Three different atoms in a one-dimensional trap

Atoms A, B and C of masses 1, 1 and 2 move on a continuous line, each in a harmonic trap with ħ = ω = 1. Pairs repel by gδ(x − x′), with g(AB) = 10, g(AC) = 5 and g(BC) = 0.5. E is the lowest level of odd parity of the internal motion, without the centre of mass's ½.

Bounds are rounded outwards (lower ones down, upper ones up). Gaps come from the printed numbers.

In mass-scaled coordinates this is a plane oscillator, where a pair of reduced mass μ makes a δ line of strength γ = g√μ: 10√(1/2) = 7.0711 for AB, 5√(2/3) = 4.0825 for AC and 0.5√(2/3) = 0.40825 for BC. Each ordering fills a wedge of angle φ, with cos²φ = (1/2) × (2/3)/1² = 1/3 (54.736°) for BAC, cos²φ = (1/2) × (2/3)/1² = 1/3 (54.736°) for ABC and cos²φ = (2/3) × (2/3)/2² = 1/9 (70.529°) for ACB. Free levels are 2, 2, 4, 4, 4, 4, 6, 6, …, and hard cores on all three pairs give 1 + 180°/70.529° in ACB, so 2 ≤ E ≤ 3.553.

In the free states with (1, 0) and (0, 1) quanta along and across AB, √π V = 7.0711 × [[1, 0], [0, 0]] + 4.0825 × [[1/3, 0.4714], [0.4714, 2/3]] + 0.40825 × [[1/3, −0.4714], [−0.4714, 2/3]] ≈ [[8.568, 1.732], [1.732, 2.994]], with eigenvalues 2.500 and 9.062, so first order estimates 2 + 2.500/√π = 3.410.

Weinstein weakens each line by letting it act on only n Hermite modes. With G their free resolvent, each negative eigenvalue of 1/γ + G(ε) is a level lifted above ε. Take ε = 2.54 and the mode x exp(−x²/2), which leaves 1.04 for the motion across. On one line G = Γ(−0.27)/2Γ(0.23) = −0.5860. Between lines whose directions differ by θ, √π G = Σⱼ C(2j, j) 4⁻ʲ cos²ʲ⁻¹θ (cos²θ − 2j sin²θ)/(2j + 2 − ε):
AB and AC, θ = 54.736°: √(1/3) × [−1/0.54 − (1/2)/1.46 − (7/24)/3.46 − (55/432)/5.46 − (175/3456)/7.46 + …], so the whole series gives G = −0.7530
AB and BC, θ = 54.736°: √(1/3) × [−1/0.54 − (1/2)/1.46 − (7/24)/3.46 − (55/432)/5.46 − (175/3456)/7.46 + …], so G = −0.7530
AC and BC, θ = 180° − 70.529°: −√(1/9) × [−1/0.54 − (5/6)/1.46 − (31/216)/3.46 − (235/11664)/5.46 − 0.00263/7.46 + …], so G = 0.4642.
On AB, AC and BC, 1/γ + G = [[0.1414 − 0.5860, −0.7530, −0.7530], [−0.7530, 0.2449 − 0.5860, 0.4642], [−0.7530, 0.4642, 2.4495 − 0.5860]], with eigenvalues −1.17, −0.016 and 2.26. Of two free levels under 2.54, none can stay, so E ≥ 2.54. At 2.59, [[−0.348, −0.706, −0.706], [−0.706, −0.244, 0.439], [−0.706, 0.439, 1.961]] lifts one of two, too few.

Rayleigh–Ritz with polynomials in each wedge's polar coordinates gives upper bounds. Gaps are relative to the shift from 2, about 0.555.
n | trial functions | lower | upper | gap | time
1 | 6 | 2.547 | 2.648 | 18% | 0.12 s
2 | 18 | 2.5538 | 2.5575 | 0.67% | 0.13 s
4 | 60 | 2.55503 | 2.55543 | 0.072% | 0.15 s
8 | 126 | 2.555293 | 2.555376 | 0.015% | 0.20 s
16 | 270 | 2.555352 | 2.555371 | 0.0034% | 0.37 s
32 | 432 | 2.5553666 | 2.5553707 | 0.00074% | 0.80 s
So 2.5553666 ≤ E ≤ 2.5553707. Eight modes give 2.165 without AB (whose trial ⟨V⟩ is 0.025), 2.117 without AC (whose trial ⟨V⟩ is 0.069) and 2.325 without BC (whose trial ⟨V⟩ is 0.196).

The same methods enclose the other low levels of this symmetry.
level | free | bounds (lower at n = 8) | all cores hard
second | 2 | [3.587901, 3.587984] | 1 + 180°/54.736° ≈ 4.289 in BAC
third | 4 | [4.080784, 4.080791] | 1 + 180°/54.736° ≈ 4.289 in ABC
fourth | 4 | [4.50810, 4.50834] | 3 + 180°/70.529° ≈ 5.552 in ACB
fifth | 4 | [5.211642, 5.211646] | 1 + 360°/70.529° ≈ 6.104 in ACB
sixth | 4 | [5.51606, 5.51645] | 3 + 180°/54.736° ≈ 6.289 in BAC

Scaling all couplings:
g(AB), g(AC), g(BC) | lower at n = 16 | upper
1, 0.5, 0.05 | 2.1182878 | 2.1182880
5, 2.5, 0.25 | 2.3778108 | 2.3778174
20, 10, 1 | 2.780706 | 2.780738
100, 50, 5 | 3.324006 | 3.324024